Five particles on a line with contact forces, of masses 4, 4, 4, 1 and 1

In the 1D continuum (ħ = 1), five particles with masses 4, 4, 4, 1 and 1 have
H = p₁²/8 + p₂²/8 + p₃²/8 + p₄²/2 + p₅²/2 − 2δ(x₁₂) − 2δ(x₁₃) − 4δ(x₁₄) − 3δ(x₁₅) − 2δ(x₂₃) − 4δ(x₂₄) − 3δ(x₂₅) − 4δ(x₃₄) − 3δ(x₃₅) − 4δ(x₄₅).
E is the bottom of the spectrum at zero total momentum, with no exchange symmetry imposed. Here xᵢⱼ = xᵢ − xⱼ.

Final and intermediate bounds are rounded outwards (lower ones down, upper ones up). Percentage gaps come from the printed bounds.

1. Pairs. If the momentum k is conjugate to a separation x, the lowest level of ak² − gδ(x) is −g²/(4a). A sum of such terms is at least the sum of their minima, and repulsions can be dropped. If each particle splits its kinetic energy equally among its pairs, they get a = 1/16, 1/16, 5/32, 5/32, 1/16, 5/32, 5/32, 5/32, 5/32, 1/4, and E ≥ −(3·4/(1/16) + 3·16/(5/32) + 3·9/(5/32) + 16/(1/4))/4 = −184.

2. Local energy. The kinks of ψ = exp(−0.4(10|x₁₂| + 10|x₁₃| + 8|x₁₄| + 6|x₁₅| + 10|x₂₃| + 8|x₂₄| + 6|x₂₅| + 8|x₃₄| + 6|x₃₅| + 5|x₄₅|)) cancel every δ. With the particles in a given order, ψ decays along each gap at a rate that sums the coefficients across it. Let Q = Σ (change of rate at a particle)²/(its mass). With rates in units of 0.4, Hψ/ψ = −0.08Q. Up to symmetry the orders are
12345: rates 34, 48, 42, 23; Q = 34²/4 + 14²/4 + 6²/4 + 19² + 23² = 1237
12354: rates 34, 48, 42, 29; Q = 34²/4 + 14²/4 + 6²/4 + 13² + 29² = 1357
12435: rates 34, 48, 45, 23; Q = 34²/4 + 14²/4 + 3² + 22²/4 + 23² = 997
12453: rates 34, 48, 45, 34; Q = 34²/4 + 14²/4 + 3² + 11² + 34²/4 = 757
12534: rates 34, 48, 47, 29; Q = 34²/4 + 14²/4 + 1² + 18²/4 + 29² = 1261
12543: rates 34, 48, 47, 34; Q = 34²/4 + 14²/4 + 1² + 13² + 34²/4 = 797
14235: rates 34, 47, 45, 23; Q = 34²/4 + 13² + 2²/4 + 22²/4 + 23² = 1109
14253: rates 34, 47, 45, 34; Q = 34²/4 + 13² + 2²/4 + 11² + 34²/4 = 869
15234: rates 34, 45, 47, 29; Q = 34²/4 + 11² + 2²/4 + 18²/4 + 29² = 1333
41235: rates 29, 47, 45, 23; Q = 29² + 18²/4 + 2²/4 + 22²/4 + 23² = 1573
By Barta's inequality the worst order, 41235, gives E ≥ −0.08·1573 ≥ −125.9.

3. The same ψ as a trial state. An order's weight is its relative multiplicity (1 unless marked) over the product of its rates:
Σ weights = 1/1576512 + 1/1987776 + 1/1689120 + 1/2496960 + 1/2224416 + 1/2607936 + 1/1653930 + 1/2444940 + 1/2085390 + 1/1410705 ≤ 0.0000051650,
Σ weights·Q = 1237/1576512 + 1357/1987776 + 997/1689120 + 757/2496960 + 1261/2224416 + 797/2607936 + 1109/1653930 + 869/2444940 + 1333/2085390 + 1573/1410705 ≥ 0.0060134,
so E ≤ −0.08·0.0060134/0.0000051650 ≤ −93.1.

Result: −125.9 ≤ E ≤ −93.1. Relative to the trial state's total binding, 93.1, the gaps are 97.6% (equal shares) and 35.2% (local energy). Orders equivalent to 41235 hold 13.7% of ψ².

The same argument bounds each pair of fragments. Their largest Q add up to one of these values, each shown for one split:
2345 and 1: 21² + 8²/4 + 12²/4 + 17² = 782
1235 and 4: 26²/4 + 6²/4 + 14²/4 + 18² = 551
1234 and 5: 28²/4 + 8²/4 + 12²/4 + 24² = 824
345 and 12: 13² + 2²/4 + 11² + 10²/4 + 10²/4 = 341
235 and 14: 16²/4 + 4²/4 + 12² + 8²/4 + 8² = 292
234 and 15: 18²/4 + 2²/4 + 16² + 6²/4 + 6² = 383
123 and 45: 20²/4 + 20²/4 + 5² + 5² = 250
So the break-up threshold is at least −0.08·824 ≥ −66.0, and the cluster is bound by at least 27.1.

Second case. Five particles with masses 1, 1, 4, 4 and 4 have
H = p₁²/2 + p₂²/2 + p₃²/8 + p₄²/8 + p₅²/8 − 2δ(x₁₃) − 2δ(x₁₄) − 3δ(x₁₅) − 2δ(x₂₃) − 2δ(x₂₄) − 3δ(x₂₅) − 4δ(x₃₄) − 6δ(x₃₅) − 6δ(x₄₅).

1. Pairs. If each particle splits its kinetic energy equally among its attractive pairs, they get a = 19/96, 19/96, 19/96, 19/96, 19/96, 19/96, 1/16, 1/16, 1/16, and E ≥ −(4·4/(19/96) + 2·9/(19/96) + 16/(1/16) + 2·36/(1/16))/4 = −7504/19 ≥ −395.0.

2. Local energy. The kinks of ψ = exp(−0.8(2|x₁₃| + 2|x₁₄| + 3|x₁₅| + 2|x₂₃| + 2|x₂₄| + 3|x₂₅| + 10|x₃₄| + 15|x₃₅| + 15|x₄₅|)) cancel every δ. With rates in units of 0.8, Hψ/ψ = −0.32Q. Up to symmetry, with relative multiplicities marked ×, the orders are
12345 (×2): rates 7, 14, 35, 36; Q = 7² + 7² + 21²/4 + 1²/4 + 36²/4 = 1065/2
12354 (×2): rates 7, 14, 35, 29; Q = 7² + 7² + 21²/4 + 6²/4 + 29²/4 = 855/2
12534 (×2): rates 7, 14, 38, 29; Q = 7² + 7² + 24²/4 + 9²/4 + 29²/4 = 945/2
13245 (×2): rates 7, 32, 35, 36; Q = 7² + 25²/4 + 3² + 1²/4 + 36²/4 = 1077/2
13254 (×2): rates 7, 32, 35, 29; Q = 7² + 25²/4 + 3² + 6²/4 + 29²/4 = 867/2
13425 (×2): rates 7, 32, 37, 36; Q = 7² + 25²/4 + 5²/4 + 1² + 36²/4 = 1073/2
13452 (×2): rates 7, 32, 37, 7; Q = 7² + 25²/4 + 5²/4 + 30²/4 + 7² = 971/2
13524 (×2): rates 7, 32, 32, 29; Q = 7² + 25²/4 + 3² + 29²/4 = 849/2
13542: rates 7, 32, 32, 7; Q = 7² + 25²/4 + 25²/4 + 7² = 821/2
15234 (×2): rates 7, 37, 38, 29; Q = 7² + 30²/4 + 1² + 9²/4 + 29²/4 = 1011/2
15324 (×2): rates 7, 37, 32, 29; Q = 7² + 30²/4 + 5²/4 + 3² + 29²/4 = 999/2
31245 (×2): rates 29, 32, 35, 36; Q = 29²/4 + 3² + 3² + 1²/4 + 36²/4 = 1105/2
31254 (×2): rates 29, 32, 35, 29; Q = 29²/4 + 3² + 3² + 6²/4 + 29²/4 = 895/2
31425 (×2): rates 29, 32, 37, 36; Q = 29²/4 + 3² + 5²/4 + 1² + 36²/4 = 1101/2
31524: rates 29, 32, 32, 29; Q = 29²/4 + 3² + 3² + 29²/4 = 877/2
34125 (×2): rates 29, 38, 37, 36; Q = 29²/4 + 9²/4 + 1² + 1² + 36²/4 = 1113/2
By Barta's inequality the worst order, 34125, gives E ≥ −0.32·(1113/2) ≥ −178.1.

3. The same ψ as a trial state.
Σ weights = 2/123480 + 2/99470 + 2/107996 + 2/282240 + 2/227360 + 2/298368 + 2/58016 + 2/207872 + 1/50176 + 2/285418 + 2/240352 + 2/1169280 + 2/941920 + 2/1236096 + 1/861184 + 2/1467864 ≤ 0.00016474,
Σ weights·Q = 1065/123480 + 855/99470 + 945/107996 + 1077/282240 + 867/227360 + 1073/298368 + 971/58016 + 849/207872 + (821/2)/50176 + 1011/285418 + 999/240352 + 1105/1169280 + 895/941920 + 1101/1236096 + (877/2)/861184 + 1113/1467864 ≥ 0.077950,
so E ≤ −0.32·0.077950/0.00016474 ≤ −151.4.

Result: −178.1 ≤ E ≤ −151.4. Relative to the trial state's total binding, 151.4, the gaps are 161% (equal shares) and 17.6% (local energy). Orders equivalent to 34125 hold 0.83% of ψ², and those equivalent to 13452, with the largest weight, hold 20.9%.

The same argument bounds each pair of fragments. Their largest Q add up to one of these values, each shown for one split:
2345 and 1: 27²/4 + 7²/4 + 1² + 33²/4 = 1871/4
1245 and 3: 19²/4 + 1² + 1² + 21²/4 = 405/2
1234 and 5: 14²/4 + 14²/4 = 98
345 and 12: 25²/4 + 5²/4 + 30²/4 = 775/2
245 and 13: 17²/4 + 1² + 18²/4 + 2² + 2²/4 = 637/4
234 and 15: 12²/4 + 12²/4 + 3² + 3²/4 = 333/4
125 and 34: 3² + 3² + 6²/4 + 10²/4 + 10²/4 = 77
124 and 35: 2² + 2² + 4²/4 + 15²/4 + 15²/4 = 249/2
So the break-up threshold is at least −0.32·(1871/4) ≥ −149.7, and the cluster is bound by at least 1.7.